Casimir bounds for Ni₁₃ as a ring of 13 with third-neighbour bonds

All 13 sites are Ni²⁺ (s = 1). H = Σ J Sᵢ·Sⱼ over 26 bonds (model values, cm⁻¹):
J = 10 on 1–2, 1–13, 2–3, 3–4, 4–5, 5–6, 6–7, 7–8, 8–9, 9–10, 10–11, 11–12, 12–13
J = 4 on 1–4, 1–11, 2–5, 2–12, 3–6, 3–13, 4–7, 5–8, 6–9, 7–10, 8–11, 9–12, 10–13
Bound E₀, the lowest of its 1,594,323 energies, by splitting H into solvable pieces.

Bounds are rounded outwards (lower ones down, upper ones up). Gaps, the slack and its shares come from the printed numbers.

If H is a sum of pieces, E₀ is at least the sum of their lowest eigenvalues. S(A) sums the spins on the sites A, so S(A)² = Σ s(s+1) + 2Σ Sᵢ·Sⱼ. Two such spins of sizes a and b, coupled to c (written a ⊗ b → c), have S(A)·S(B) = [c(c+1) − a(a+1) − b(b+1)]/2. Images are under the 26 symmetries generated by (2 13)(3 12)(4 11)(5 10)(6 9)(7 8) and (1 2 3 4 5 6 7 8 9 10 11 12 13).

Minimizing each bond, E₀ ≥ −13×10×1×(1 + 1) − 13×4×1×(1 + 1) = −364. That would need S₁·S(2,4,11,13) = −4×2 = −8, below its minimum −5.

A star is a site with some of its neighbours. A linear program shares the couplings among stars:
  2 S₁·S(2,4,11,13) ≥ −2×1×(4 + 1) = −10 [13 images]
  3 S₁·S(2,13) ≥ −3×1×(2 + 1) = −9 [13 images]
Pairs in several pieces get their full J: 2×3 + 2×2 = 10 on 1–2; 2×2 = 4 on 1–4 (and pairs equivalent by symmetry). So E₀ ≥ −13×10 − 13×9 = −247. Bicliques such as S(1,3)·S(2,4,13) gain nothing.

S(A)², S(B)² and S(A)·S(B) commute, so mixed pieces are solvable too, bonded or not:
  −(12/79) S₁·S(3,4,5,7,8) + (3/79) S(3,4,5,7,8)² is least at 1 ⊗ 2 → 3: −(12/79)×2 + (3/79)×6 = −6/79 [26 images]
  −(3/79) S(1,2)·S(5,6,7,8) + (1/79) S(1,2)² + (1/79) S(5,6,7,8)² is least at 2 ⊗ 3 → 5: −(3/79)×6 + (1/79)×6 + (1/79)×12 = 0 [26 images]
  (204/79) S₁·S(2,4,11,13) + (51/158) S(2,4,11,13)² is least at 1 ⊗ 4 → 3: (204/79)×(−5) + (51/158)×20 = −510/79 [13 images]
  −(45/79) S(1,7)·S(3,4,5) + (15/158) S(1,7)² + (45/158) S(3,4,5)² is least at 2 ⊗ 2 → 4: −(45/79)×4 + (15/158)×6 + (45/158)×6 = 0 [13 images]
  (120/79) S₁·S(2,13) − (58/79) S(2,13)² is least at 1 ⊗ 2 → 1: (120/79)×(−3) − (58/79)×6 = −708/79 [13 images]
Pairs in several pieces get their full J: 2×204/79 + 2×120/79 + 2×45/79 + 6×6/79 + 8×2/79 = 10 on 1–2; 3×51/79 + 45/79 + 4×6/79 + 4×2/79 − 2×12/79 − 2×45/79 − 116/79 = 0 on 1–3; 2×204/79 + 4×6/79 + 2×2/79 − 2×3/79 − 2×12/79 − 2×45/79 = 4 on 1–4; 2×51/79 + 4×6/79 − 4×3/79 − 2×12/79 − 2×45/79 = 0 on 1–5; 2×6/79 − 4×3/79 = 0 on 1–6; 51/79 + 15/79 − 6×3/79 − 4×12/79 = 0 on 1–7 (and pairs equivalent by symmetry). Subtract the squares' s(s+1) terms, (2873/158)×2 = 2873/79. So E₀ ≥ −26×6/79 − 13×510/79 − 13×708/79 − 2873/79 = −18863/79.

Any state's mean energy bounds E₀ from above. A collinear state with 2, 4, 6, 8, 10, 12 down frustrates 1–11, 1–13, 2–12, 3–13 and gives −12×10 − 10×4 + 3×4 + 10 = −138. In a coupled state Sᵢ acts as gᵢS(A) (projection theorem), with g = 1 at first. Joining A to B adds the energy K times the product S(A)·S(B), where K = Σ J gᵢgⱼ over the bonds between them:
  Align S(1,3) to 2: g = 1/2.
  Align S(4,6,8) to 3: g = 1/3.
  Align S(5,7) to 2: g = 1/2.
  Align S(9,11,13) to 3: g = 1/3.
  S(9,11,13) with S₁₀, 3 ⊗ 1 → 2: product (6 − 12 − 2)/2 = −4, K = 2×10×(1/3) + 4×(1/3) = 8, energy −32; g scales by (12 − 4)/6 = 4/3 and −1/3.
  S(9,10,11,13) with S₁₂, 2 ⊗ 1 → 1: product (2 − 6 − 2)/2 = −3, K = 4×(4/9) + 2×10×(4/9) = 32/3, energy −32; g scales by (6 − 3)/2 = 3/2 and −1/2.
  S(4,6,8) with S(5,7), 3 ⊗ 2 → 1: product (2 − 12 − 6)/2 = −8, K = 4×10×(1/3)×(1/2) + 2×4×(1/3)×(1/2) = 8, energy −64; g scales by (12 − 8)/2 = 2 and −1.
  S(4…8) with S(9…13), 1 ⊗ 1 → 1: product (2 − 2 − 2)/2 = −1, K = 2×4×(2/3)×(2/3) + 4×(−1/2)×(−1/2) + 10×(2/3)×(2/3) = 9, energy −9; g scales by 1/2 and 1/2.
  S₂ with S(4…13), 1 ⊗ 1 → 2: product (6 − 2 − 2)/2 = 1, K = 2×4×(−1/4) = −2, energy −2; g scales by 1/2 and 1/2.
  S(1,3) with S(2,4…13), 2 ⊗ 2 → 0: product (0 − 6 − 6)/2 = −6, K = 2×10×(1/2)×(1/2) + 4×4×(1/6)×(1/2) + 2×10×(1/6)×(1/2) = 8, energy −48.
So E₀ ≤ −2×32 − 64 − 9 − 2 − 48 = −187, with S = 0.

method | certified E₀ | relative gap to −216.29
26 bonds | ≥ −364.00 | 68%
+ 143 stars | ≥ −247.00 | 14%
+ 39 bicliques | ≥ −247.00 | 14%
91 pieces as above | ≥ −238.78 | 10%
SDP, ⟨O†O⟩ ≥ 0 for O linear in the spins (6 moments, <0.1 s) | ≥ −330.29 | 53%
SDP, O quadratic (153 moments, 0.3 s) | ≥ −219.19 | 1.3%
collinear | ≤ −138.00 | 36%
coupled | ≤ −187.00 | 14%
matrix-product state (80 multiplets kept, S = 0, 1 s) | ≤ −216.29 | 0

Uncertified ⟨Sᵢ·Sⱼ⟩, averaged over images, in the matrix-product state (coupled state in brackets): −1.354 (−1.162) on 1–2, −0.775 (−0.690) on 1–4. The last split's slack, −216.29 + 238.78 = 22.49, divides among its pieces by how far their means in that state (from unrounded correlations) exceed their minima:
piece | mean | minimum | share with images
(120/79) S₁·S(2,13) − (58/79) S(2,13)² | −8.29 | −708/79 | 39%
−(45/79) S(1,7)·S(3,4,5) + (15/158) S(1,7)² + (45/158) S(3,4,5)² | 0.406 | 0 | 23%
(204/79) S₁·S(2,4,11,13) + (51/158) S(2,4,11,13)² | −6.08 | −510/79 | 22%
−(12/79) S₁·S(3,4,5,7,8) + (3/79) S(3,4,5,7,8)² | 0.02 | −6/79 | 11%
−(3/79) S(1,2)·S(5,6,7,8) + (1/79) S(1,2)² + (1/79) S(5,6,7,8)² | 0.042 | 0 | 5%